Ising model on the oblique lattice, with J₁, J₂, J₃, J₅, J₅′ and h

The infinite oblique lattice consists of the integer points (x, y), with metric R² = 3x² + 2xy + 4y². Each site has a spin σ = ±1, and H = Σ J σᵢσⱼ − Σ h σᵢ, counting each pair once, with couplings labelled by symmetry class.

class | R² | example | pairs per site
1 | 3 | (0,0) to (1,0) | 1
2 | 4 | (0,0) to (0,1) | 1
3 | 5 | (1,0) to (0,1) | 1
5 | 12 | (2,0) to (0,1), no site at its midpoint | 1
5′ | 12 | (0,0) to (2,0), a site at its midpoint | 1

Bound the ground-state energy per site, E₀, for (J₁, J₂, J₃, J₅, J₅′, h) = (−3, 2, 2, −2, 2, 4), (3, −1, 1, 1, 1, 3), (3, 1, 1, −2, 1, 3), (8, 8, 9, 5, 3, 32), (4, 3, 2, 1, −1, 13) and (5, 3, 2, 3, 4, 2).

With spatial averages M = ⟨σ⟩ and C = ⟨σᵢσⱼ⟩, the energy per site is E = J₁C₁ + J₂C₂ + J₃C₃ + J₅C₅ + J₅′C₅′ − hM. An inequality that holds in every state of a small cluster can be averaged over all the cluster's symmetry images. That makes it a linear constraint on these moments in any configuration, periodic or not. Below, a, b, c, … are the values on a cluster's sites, in order, and brackets give the classes of their pairs. Each step adds a constraint that the last optimum violates, and minimizes E again. The steps were picked from a wider search, with the final certificate known.

For (−3, 2, 2, −2, 2, 4), E = −4M − 3C₁ + 2C₂ + 2C₃ − 2C₅ + 2C₅′. Term by term, E ≥ −15 at the moments (M, C₁, C₂, C₃, C₅, C₅′) = (1, 1, −1, −1, 1, −1).
On the pair a (0,0), b (2,0) [in class 5′], L₁ = ⟨(1−a)(1−b)⟩ = 1 − 2M + C₅′ ≥ 0. It was −2 at the last optimum; now linear programming gives E ≥ −11 at (1, 1, −1, −1, 1, 1).
On (0,0), (0,1) [in class 2], L₂ = ⟨(1−a)(1−b)⟩ = 1 − 2M + C₂ ≥ 0. It was −2, but (0, 1, −1, −1, 1, −1) still reaches −11.
On the triangle a (1,0), b (2,0), c (0,1) [ab in class 1; ac in 3; bc in 5], ⟨(a−b+c)²⟩ = 3 − 2C₁ + 2C₃ − 2C₅ ≥ 1, as the sum is odd, so L₃ = 1 − C₁ + C₃ − C₅ ≥ 0. It was −2; now E ≥ −7 at (0, 1, −1, −1, −1, −1).
On (0,0), (2,0), (0,1) [ac in 2; bc in 5; ab in 5′], (a+b+c)² ≥ 1 gives L₄ = 1 + C₂ + C₅ + C₅′ ≥ 0. It was −2, but (0, 1, −1, 1, 1, −1) still reaches −7.
On (0,0), (1,0), (0,1) [ab in 1; ac in 2; bc in 3], (a−b+c)² ≥ 1 gives L₅ = 1 − C₁ + C₂ − C₃ ≥ 0. It was −2; now E ≥ −6 at (0, 0, −1, 0, 1, −1).
The certificate is E + 6 = (3/2)L₁ + (1/2)L₂ + (5/2)L₃ + (1/2)L₄ + (1/2)L₅ + (1/2)(1 + C₂), in which no term is negative. From above, a search of periodic cells suggests σ = −1 only where x + 2y ≡ 0, 1 mod 4 (4-site cell). Per cell 2 of 4, 4 of 4, 2 of 4, 0 of 4 and 4 of 4 pairs are antiparallel, which matches the optimum, so E₀ = −6.
Relative to the ordering energy (a uniformly random configuration’s energy minus this one’s), 6, the gap went 150%, 83%, 83%, 17%, 17%, 0, and dropping one constraint reopens it to 17% (L₁), 17% (L₂), 83% (L₃), 17% (L₄) or 17% (L₅). For general couplings the multipliers are (J₁ − J₃ − 2J₅ + 2J₅′)/2 on L₁, (J₃ + 2J₅ + h − J₁ − 2J₅′)/2 on L₂, (J₃ − J₁)/2 on L₃, (J₃ + 2J₅ − J₁)/2 on L₄, (−J₁ − J₃)/2 on L₅ and (3J₁ + 2J₂ − J₃ − 4J₅ + 2J₅′ − h)/2 on (1 + C₂). Varying h alone, the proof holds for 3 ≤ h ≤ 5.

For (3, −1, 1, 1, 1, 3), E = −3M + 3C₁ − C₂ + C₃ + C₅ + C₅′. With L₁ to L₅, E ≥ −8 at (1, −1, 1, −1, −1, 1).
On (0,0), (1,0) [in class 1], L₆ = ⟨(1−a)(1−b)⟩ = 1 − 2M + C₁ ≥ 0. It was −2; now E ≥ −7 at (0, −1, 1, −1, −1, −1).
On the sites of L₃, (a+b+c)² ≥ 1 gives L₇ = 1 + C₁ + C₃ + C₅ ≥ 0. It was −2; now E ≥ −5 at (0, −1, 1, −1, 1, −1).
On the sites of L₄, (a+b−c)² ≥ 1 gives L₈ = 1 − C₂ − C₅ + C₅′ ≥ 0. It was −2, but (0, −1, 1, 1, −1, −1) still reaches −5.
On the sites of L₅, (a+b−c)² ≥ 1 gives L₉ = 1 + C₁ − C₂ − C₃ ≥ 0. It was −2; now E ≥ −4 at (1/3, −1/3, 1, −1/3, −1/3, −1/3).
The certificate is E + 4 = (1/2)L₁ + L₆ + (3/2)L₇ + (1/2)L₈ + (1/2)L₉. Take σ = −1 only where x ≡ 0 mod 3 (3-site cell). Per cell 2 of 3, 0 of 3, 2 of 3, 2 of 3 and 2 of 3 pairs are antiparallel, which matches the optimum, so E₀ = −4.
Relative to the ordering energy, 4, the gap went 100%, 75%, 25%, 25%, 0, and dropping one constraint reopens it to 13% (L₁), 50% (L₆), 75% (L₇), 25% (L₈) or 25% (L₉). The simpler choice of σ = −1 only where x ≡ 0 mod 2 (2-site cell) has moments (0, −1, 1, −1, 1, 1), so the certificate's nonzero term is L₁ = 2, and it lies (1/2)·2 = 1 above the lower bound.

For (3, 1, 1, −2, 1, 3), E = −3M + 3C₁ + C₂ + C₃ − 2C₅ + C₅′. With L₁ to L₉, E ≥ −8 at (0, −1, −1, −1, 1, −1).
On (0,0), (1,0), (2,0) [ab, bc in 1; ac in 5′], (a+b+c)² ≥ 1 gives L₁₀ = 1 + 2C₁ + C₅′ ≥ 0. It was −2; now E ≥ −6 at (0, −1, −1, −1, 1, 1).
On the sites of L₄, (a−b+c)² ≥ 1 gives L₁₁ = 1 + C₂ − C₅ − C₅′ ≥ 0. It was −2; now E ≥ −5 at (1/3, −1/3, −1/3, −1/3, 1, −1/3).
The certificate is E + 5 = (1/2)L₂ + L₃ + L₆ + (3/2)L₁₀ + (1/2)L₁₁ + (1/2)(1 − C₅). Take σ = −1 only where x − y ≡ 0 mod 3 (3-site cell). Per cell 2 of 3, 2 of 3, 2 of 3, 0 of 3 and 2 of 3 pairs are antiparallel, which matches the optimum, so E₀ = −5.
Relative to the ordering energy, 5, the gap went 60%, 20%, 0, and dropping one constraint reopens it to 13% (L₃), 40% (L₆), 60% (L₁₀) or 20% (L₁₁). Dropping just L₂ costs nothing. As C₅′ = −1/3 + (2/3)L₂ − (2/3)L₆ + (1/3)L₁₀ − (2/3)L₁₁ + (2/3)(1 − C₅), any configuration within ε of E₀ has −1/3 − (4/3)ε ≤ C₅′ ≤ −1/3 + (4/3)ε.

For (8, 8, 9, 5, 3, 32), E = −32M + 8C₁ + 8C₂ + 9C₃ + 5C₅ + 3C₅′. With L₁ to L₁₁, E ≥ −27 at (1, 1, 1, −1, −1, 1).
On (1,0), (0,1) [in class 3], L₁₂ = ⟨(1−a)(1−b)⟩ = 1 − 2M + C₃ ≥ 0. It was −2; now E ≥ −65/3 at (1/3, −1/3, −1/3, −1/3, −1/3, −1/3).
On the parallelogram a (0,0), b (1,0), c (−1,1), d (0,1) [ab, cd in 1; ad in 2; ac, bd in 3; bc in 5], ⟨(a+b+c+d−1)²⟩ = 5 − 8M + 4C₁ + 2C₂ + 4C₃ + 2C₅ ≥ 1, so L₁₃ = 2 − 4M + 2C₁ + C₂ + 2C₃ + C₅ ≥ 0. It was −4/3; now E ≥ −17 at (2/3, 1/3, 1/3, 1/3, −1, 1/3).
On (2,0), (0,1) [in class 5], L₁₄ = ⟨(1−a)(1−b)⟩ = 1 − 2M + C₅ ≥ 0. It was −4/3; now E ≥ −49/3 at (1/3, 1/3, −1/3, −1/3, −1/3, −1/3).
The certificate is E + 49/3 = (8/3)L₁ + (11/3)L₂ + (1/3)L₄ + L₁₂ + 4L₁₃ + (2/3)L₁₄. Take σ = −1 only where x − 2y ≡ 0, 1 mod 6 (6-site cell). Per cell 2 of 6, 4 of 6, 4 of 6, 4 of 6 and 4 of 6 pairs are antiparallel, which matches the optimum, so E₀ = −49/3.
Relative to the ordering energy, 49/3, the gap went 65%, 33%, 4.1%, 0, and dropping one constraint reopens it to 16% (L₁), 16% (L₂), 4.1% (L₄), 2.0% (L₁₂), 33% (L₁₃) or 4.1% (L₁₄). For general couplings the multipliers are (2J₁ − 2J₂ − 2J₃ − 2J₅ + 4J₅′ + h)/6 on L₁, (4J₂ + h − J₁ − 2J₃ − 2J₅ − 2J₅′)/6 on L₂, (2J₂ + 2J₃ + 2J₅ + 2J₅′ − 2J₁ − h)/6 on L₄, J₃ − J₁ on L₁₂, J₁/2 on L₁₃ and (4J₅ + h − J₁ − 2J₂ − 2J₃ − 2J₅′)/6 on L₁₄. Varying h alone, the proof holds for 28 ≤ h ≤ 34. Above 34 the structure is beaten by σ = −1 only where x − y ≡ 0 mod 4 (4-site cell), with moments (1/2, 0, 0, 0, 0, 0).

For (4, 3, 2, 1, −1, 13), E = −13M + 4C₁ + 3C₂ + 2C₃ + C₅ − C₅′. With L₁ to L₁₄, E ≥ −15/2 at (1/2, 0, 0, 0, 0, 1).
The certificate is E + 15/2 = (17/8)L₂ + (9/4)L₆ + (1/4)L₁₂ + (7/8)L₁₃ + (1/8)L₁₄ + (1 − C₅′). Take σ = −1 only where 2x + y ≡ 0 mod 4 (4-site cell). Per cell 2 of 4, 2 of 4, 2 of 4, 2 of 4 and 0 of 4 pairs are antiparallel, which matches the optimum, so E₀ = −15/2.
Relative to the ordering energy, 15/2, dropping one constraint reopens the gap to 12% (L₂), 20% (L₆), 2.2% (L₁₂), 16% (L₁₃) or 2.2% (L₁₄). The simpler choice of σ = −1 only where x + y ≡ 0 mod 2 (2-site cell) has moments (0, −1, −1, 1, −1, 1), so the certificate's nonzero term is L₁₂ = 2, and it lies (1/4)·2 = 1/2 above the lower bound.

For (5, 3, 2, 3, 4, 2), E = −2M + 5C₁ + 3C₂ + 2C₃ + 3C₅ + 4C₅′. With L₁ to L₁₄, E ≥ −19/3 at (−1/3, −1/3, −1, −1, 1/3, −1/3).
On the sites of L₅, (a+b+c)² ≥ 1 gives L₁₅ = 1 + C₁ + C₂ + C₃ ≥ 0. It was −4/3; now E ≥ −6 at (0, 0, 0, −1, 0, −1).
The certificate is E + 6 = (9/4)L₄ + (1/4)L₇ + (7/4)L₁₀ + (1/2)L₁₃ + (1/4)L₁₅ + (1/2)(1 + C₃). Take σ = −1 only where x − y ≡ 0, 1 mod 4 (4-site cell). Per cell 2 of 4, 2 of 4, 4 of 4, 2 of 4 and 4 of 4 pairs are antiparallel, which matches the optimum, so E₀ = −6.
Relative to the ordering energy, 6, the gap went 5.6%, 0, and dropping one constraint reopens it to 67% (L₄), 5.6% (L₇), 50% (L₁₀), 5.6% (L₁₃) or 5.6% (L₁₅). As M = (1/4)L₇ − (1/4)L₁₃ + (1/4)L₁₅, any configuration within ε of E₀ has −(1/2)ε ≤ M ≤ ε.

The searches whose results were kept took 0.4 s.